Local energies for the transverse-field Ising model on a graph of five sites and five bonds

The bonds ⟨ij⟩ are 1–2, 1–3, 2–3, 3–4, 4–5. With Pauli matrices, H = Σ J ZᵢZⱼ − Σ h Xᵢ. Enclose the lowest eigenvalue E₀ for
  (a) J = −1 on 3–4 and 1 elsewhere; h = 3 on site 4, 4 on sites 1, 2 and 1 elsewhere
  (b) J = −1; h = 3

Bounds are rounded outwards (lower ones down, upper ones up). Percentages come from the rounded numbers as printed.

(a) No off-diagonal element is positive, so by Perron–Frobenius some ground state is nonnegative and has every symmetry. Up to the site permutation (1 2), and flipping all spins, the amplitudes (with their weights) are ψ₁ on ↑↑↑↑↑ (2), ψ₂ on ↓↑↑↑↑ (4), ψ₃ on ↑↑↓↑↑ (2), ψ₄ on ↑↑↑↓↑ (2), ψ₅ on ↑↑↑↑↓ (2), ψ₆ on ↓↓↑↑↑ (2), ψ₇ on ↓↑↓↑↑ (4), ψ₈ on ↓↑↑↓↑ (4), ψ₉ on ↓↑↑↑↓ (4), ψ₁₀ on ↑↑↓↓↑ (2), ψ₁₁ on ↑↑↓↑↓ (2), ψ₁₂ on ↑↑↑↓↓ (2). The weight w counts the configurations that share an amplitude. H is symmetric for the squared norm Σ wψ², and ⟨H⟩ = Σ wψ(Hψ)/Σ wψ². On the amplitudes, H acts as
  (Hψ)₁ = 3ψ₁ − 8ψ₂ − ψ₃ − 3ψ₄ − ψ₅
  (Hψ)₂ = −4ψ₁ − ψ₂ − 4ψ₆ − ψ₇ − 3ψ₈ − ψ₉
  (Hψ)₃ = −ψ₁ + ψ₃ − 8ψ₇ − 3ψ₁₀ − ψ₁₁
  (Hψ)₄ = −3ψ₁ + 3ψ₄ − 8ψ₈ − ψ₁₀ − ψ₁₂
  (Hψ)₅ = −ψ₁ + ψ₅ − 8ψ₉ − ψ₁₁ − 3ψ₁₂
  (Hψ)₆ = −8ψ₂ − ψ₆ − ψ₁₀ − 3ψ₁₁ − ψ₁₂
  (Hψ)₇ = −ψ₂ − 4ψ₃ + ψ₇ − ψ₈ − 3ψ₉ − 4ψ₁₂
  (Hψ)₈ = −3ψ₂ − 4ψ₄ − ψ₇ − ψ₈ − ψ₉ − 4ψ₁₁
  (Hψ)₉ = −ψ₂ − 4ψ₅ − 3ψ₇ − ψ₈ − 3ψ₉ − 4ψ₁₀
  (Hψ)₁₀ = −3ψ₃ − ψ₄ − ψ₆ − 8ψ₉ − 3ψ₁₀
  (Hψ)₁₁ = −ψ₃ − ψ₅ − 3ψ₆ − 8ψ₈ − ψ₁₁
  (Hψ)₁₂ = −ψ₄ − 3ψ₅ − ψ₆ − 8ψ₇ + 5ψ₁₂
The row sums are −10, −14, −12, −10, −12, −14, −12, −14, −16, −16, −14, −8, so E₀ ≥ −16 (Gershgorin).

For any positive ψ, the lowest level is a weighted average of the entry-by-entry ratios Hψ/ψ, as the overlap of ψ with that nonnegative ground state shows. So the least ratio is a lower bound (Barta), while ⟨H⟩ is an upper bound. ψ = (3, 4, 4, 3, 5, 4, 4, 4, 6, 6, 4, 3) gives Hψ = (−41, −54, −53, −41, −59, −57, −50, −54, −82, −85, −57, −39), with ratios of about −13.67, −13.5, −13.25, −13.67, −11.8, −14.25, −12.5, −13.5, −13.67, −14.17, −14.25, −13. The least gives E₀ ≥ −57/4 = −14.25, and ⟨H⟩ = (−246 − 864 − 424 − 246 − 590 − 456 − 800 − 864 − 1968 − 1020 − 456 − 234)/(18 + 64 + 32 + 18 + 50 + 32 + 64 + 64 + 144 + 72 + 32 + 18) = −1021/76 ≤ −13.4342.

ψ = (9, 12, 12, 9, 13, 13, 11, 12, 18, 19, 13, 8) gives Hψ = (−121, −165, −155, −123, −177, −175, −147, −165, −239, −259, −173, −109), with ratios of about −13.44, −13.75, −12.92, −13.67, −13.62, −13.46, −13.36, −13.75, −13.28, −13.63, −13.31, −13.625. The least gives E₀ ≥ −55/4 = −13.75, and ⟨H⟩ = (−2178 − 7920 − 3720 − 2214 − 4602 − 4550 − 6468 − 7920 − 17208 − 9842 − 4498 − 1744)/(162 + 576 + 288 + 162 + 338 + 338 + 484 + 576 + 1296 + 722 + 338 + 128) = −2277/169 ≤ −13.4733.

Hence −13.75 ≤ E₀ ≤ −13.4733, a gap of 2.6% of the trial energy's depth below the best unsymmetrized configuration (at −3). Numerically (uncertified) E₀ ≈ −13.4786, so the lower bound has 98% of the slack.

(b) Now
  (Hψ)₁ = −5ψ₁ − 6ψ₂ − 3ψ₃ − 3ψ₄ − 3ψ₅
  (Hψ)₂ = −3ψ₁ − ψ₂ − 3ψ₆ − 3ψ₇ − 3ψ₈ − 3ψ₉
  (Hψ)₃ = −3ψ₁ + ψ₃ − 6ψ₇ − 3ψ₁₀ − 3ψ₁₁
  (Hψ)₄ = −3ψ₁ − ψ₄ − 6ψ₈ − 3ψ₁₀ − 3ψ₁₂
  (Hψ)₅ = −3ψ₁ − 3ψ₅ − 6ψ₉ − 3ψ₁₁ − 3ψ₁₂
  (Hψ)₆ = −6ψ₂ − ψ₆ − 3ψ₁₀ − 3ψ₁₁ − 3ψ₁₂
  (Hψ)₇ = −3ψ₂ − 3ψ₃ + ψ₇ − 3ψ₈ − 3ψ₉ − 3ψ₁₂
  (Hψ)₈ = −3ψ₂ − 3ψ₄ − 3ψ₇ + 3ψ₈ − 3ψ₉ − 3ψ₁₁
  (Hψ)₉ = −3ψ₂ − 3ψ₅ − 3ψ₇ − 3ψ₈ + ψ₉ − 3ψ₁₀
  (Hψ)₁₀ = −3ψ₃ − 3ψ₄ − 3ψ₆ − 6ψ₉ + ψ₁₀
  (Hψ)₁₁ = −3ψ₃ − 3ψ₅ − 3ψ₆ − 6ψ₈ + 3ψ₁₁
  (Hψ)₁₂ = −3ψ₄ − 3ψ₅ − 3ψ₆ − 6ψ₇ − 3ψ₁₂
The row sums are −20, −16, −14, −16, −18, −16, −14, −12, −14, −14, −12, −18, so E₀ ≥ −20.

ψ = (5, 4, 3, 4, 4, 4, 3, 3, 3, 3, 3, 4) gives Hψ = (−82, −58, −48, −58, −66, −58, −48, −42, −48, −48, −42, −66), with ratios −16.4, −14.5, −16, −14.5, −16.5, −14.5, −16, −14, −16, −16, −14, −16.5. The least gives E₀ ≥ −33/2 = −16.5, and ⟨H⟩ = (−820 − 928 − 288 − 464 − 528 − 464 − 576 − 504 − 576 − 288 − 252 − 528)/(50 + 64 + 18 + 32 + 32 + 32 + 36 + 36 + 36 + 18 + 18 + 32) = −1554/101 ≤ −15.3861.

ψ = (17, 12, 10, 12, 15, 12, 10, 9, 10, 10, 9, 14) gives Hψ = (−268, −186, −158, −189, −225, −183, −155, −132, −158, −152, −138, −219), with ratios of about −15.76, −15.5, −15.8, −15.75, −15, −15.25, −15.5, −14.67, −15.8, −15.2, −15.33, −15.64. The least gives E₀ ≥ −79/5 = −15.8, and ⟨H⟩ = (−9112 − 8928 − 3160 − 4536 − 6750 − 4392 − 6200 − 4752 − 6320 − 3040 − 2484 − 6132)/(578 + 576 + 200 + 288 + 450 + 288 + 400 + 324 + 400 + 200 + 162 + 392) ≤ −15.4546.

Hence −15.8 ≤ E₀ ≤ −15.4546, a gap of 3.3% of the trial energy's depth below the best unsymmetrized configuration (at −5). Numerically E₀ ≈ −15.4614, so the lower bound has 98% of the slack.